Lowest energy at 3 flux quanta per cell in a rectangular lattice with plane group pg

A spinless charge in the infinite plane has H = (−i∇ − A)² + V, with

V = −0.2 C₁ + 0.2 C₂ + 0.1 C₃
C₁ = sin x sin y
C₂ = sin x cos y
C₃ = sin 2x sin y

The coordinates are the phases bᵢ·r of the cell's reciprocal basis, so ∇² = ∂x² + 2∂y², with energies in units of ħ²b₁²/2m. Reciprocal vectors G = (h, j) have integer entries, and |G|² = h² + 2j². Lengths are in units of 1/b₁. The field B = curl A is uniform, and B times the cell's area is 2π × 3. Bound the bottom E₀ of the spectrum.

Bounds are rounded outwards (lower ones down, upper ones up) unless marked ≈, and the factors exp(−X/2) and √(1 − exp(−X)) below are rounded up. Percentages come from the printed numbers.

The cell's area is 4π²/√2, so B ≈ 0.67523724, and without V the Landau levels are (2n + 1)B. Term by term V ≥ −(0.2×1 + 0.2×1 + 0.1×1) = −0.5, and subdividing the cell proves V ≥ v = −0.316. Hence E₀ ≥ B + v ≥ 0.3592. By the diamagnetic inequality, E₀ is also at least its value with no field, which plane waves put above −0.0071. To mix the two, let K = (−i∇ − A)² ≥ B and write H = 0.9K + (0.1K + V). The bracket is at least the bottom of −0.1∇² + V, which plane waves put above −0.0671. So E₀ ≥ 0.9B − 0.0671 ≥ 0.5406, better than either.

Let P project on the lowest Landau level. It turns a wave exp(iG·r) into exp(−X/2) times a unitary, with X = |G|²/2B. These are the waves of V and V²:

wave | G² | sum of coefficients' sizes ≤ | X | exp(−X/2) ≤
C₁ | 3 | 1 | 2.2214 | 0.330
C₂ | 3 | 1 | 2.2214 | 0.330
C₃ | 6 | 1 | 4.4429 | 0.109
C₄ = cos x | 1 | 1 | 0.740 | 0.691
C₅ = cos 2x | 4 | 1 | 2.96 | 0.228
C₆ = cos 2y | 8 | 1 | 5.92 | 0.052
C₇ = sin 2y | 8 | 1 | 5.92 | 0.052
C₈ = cos 3x | 9 | 1 | 6.66 | 0.036
C₉ = cos x cos 2y | 9 | 1 | 6.66 | 0.036
C₁₀ = cos x sin 2y | 9 | 1 | 6.66 | 0.036
C₁₂ = cos 2x sin 2y | 12 | 1 | 8.89 | 0.012
C₁₃ = cos 4x | 16 | 1 | 11.8 | 0.003
C₁₄ = cos 3x cos 2y | 17 | 1 | 12.6 | 0.002
C₁₅ = cos 3x sin 2y | 17 | 1 | 12.6 | 0.002
C₁₆ = cos 4x cos 2y | 24 | 1 | 17.8 | 0.001

So ‖PVP‖ ≤ 0.2×0.33 + 0.2×0.33 + 0.1×0.109 = 0.1429. Each wave leaks out of the level with amplitude √(1 − exp(−X)), so the squared coupling to higher levels is at most (0.2×0.945 + 0.2×0.945 + 0.1×0.995)² ≤ 0.2281. It's also at most ‖PV²P‖, and
V² = 0.0225 − 0.01 C₄ − 0.02 C₅ − 0.0025 C₆ − 0.02 C₇ + 0.01 C₈ + 0.01 C₉ + 0.01 C₁₀ + 0.02 C₁₂ − 0.0025 C₁₃ − 0.01 C₁₄ − 0.01 C₁₅ + 0.0025 C₁₆
makes that at most 0.0225 + 0.01×0.691 + 0.02×0.228 + 0.0025×0.052 + 0.02×0.052 + 0.01×0.036 + 0.01×0.036 + 0.01×0.036 + 0.02×0.012 + 0.0025×0.003 + 0.01×0.002 + 0.01×0.002 + 0.0025×0.001 ≤ 0.0366. The two blocks of H are at least B − 0.1429 ≥ 0.53233 and 3B + v ≥ 1.70971. The 2×2 matrix with that diagonal and squared coupling 0.0366 gives E₀ ≥ 0.5020, which is no improvement. From above, the level's Gaussian state damps each wave by exp(−X). Centred at (1/2, 2/3)π, where C₁ ≈ 0.8660, C₂ ≈ −0.5000 and C₃ ≈ 0, it gives E₀ ≤ 0.6457.

The unitaries for (1, 0) and (0, 1) commute up to exp(±2πi × 1/3), so they reduce to 3×3 clock and shift matrices, times phases exp(iθ₁) and exp(iθ₂). Now let P keep N levels. At each θ, Ritz's method gives an upper bound. Any E < (2N + 1)B + v is a lower one if no eigenvalue falls below it on subtracting [PV²P − (PVP)²]/[(2N + 1)B + v − E] (Schur). The best state's energy is stationary in θ, so a grid of half-spacing δ misses it by at most ½Σ|V(G)|(|h| + |j|)²δ² ≈ 1.02δ², an allowance that the lower bounds include.

N | (2N + 1)B + v | E₀ ≥ | E₀ ≤ | width/(B − E₀) | allowance for θ | time
1 | 1.71 | 0.5935 | 0.6102 | 24% | 0.00038 | 0.6 s
2 | 3.06 | 0.6024 | 0.6097 | 10% | 4.2×10⁻⁵ | 1.2 s
4 | 5.76 | 0.6048 | 0.6064 | 2.3% | 4.2×10⁻⁵ | 1.4 s
8 | 11.16 | 0.605105 | 0.605142 | 0.053% | 4.7×10⁻⁶ | 3.0 s
20 | 27.37 | 0.6051083 | 0.6051131 | 0.0068% | 4.7×10⁻⁶ | 6.5 s

So 0.6051083 ≤ E₀ ≤ 0.6051131, and the lattice lowers the energy by between 0.0701241 and 0.0701290. The lowest level's upper bound alone finds 93% of the proved 0.0701241. At other fields:

flux quanta | B | E₀ | B − E₀
0 | 0 | [−0.0071, −0.0070] | [0.0070, 0.0071]
2 | 0.45016 | [0.3918, 0.3920] | [0.0581, 0.0584]
3 | 0.67523724 | [0.6051083, 0.6051131] | [0.0701241, 0.0701290]
6 | 1.35047 | [1.2323, 1.2325] | [0.1179, 0.1182]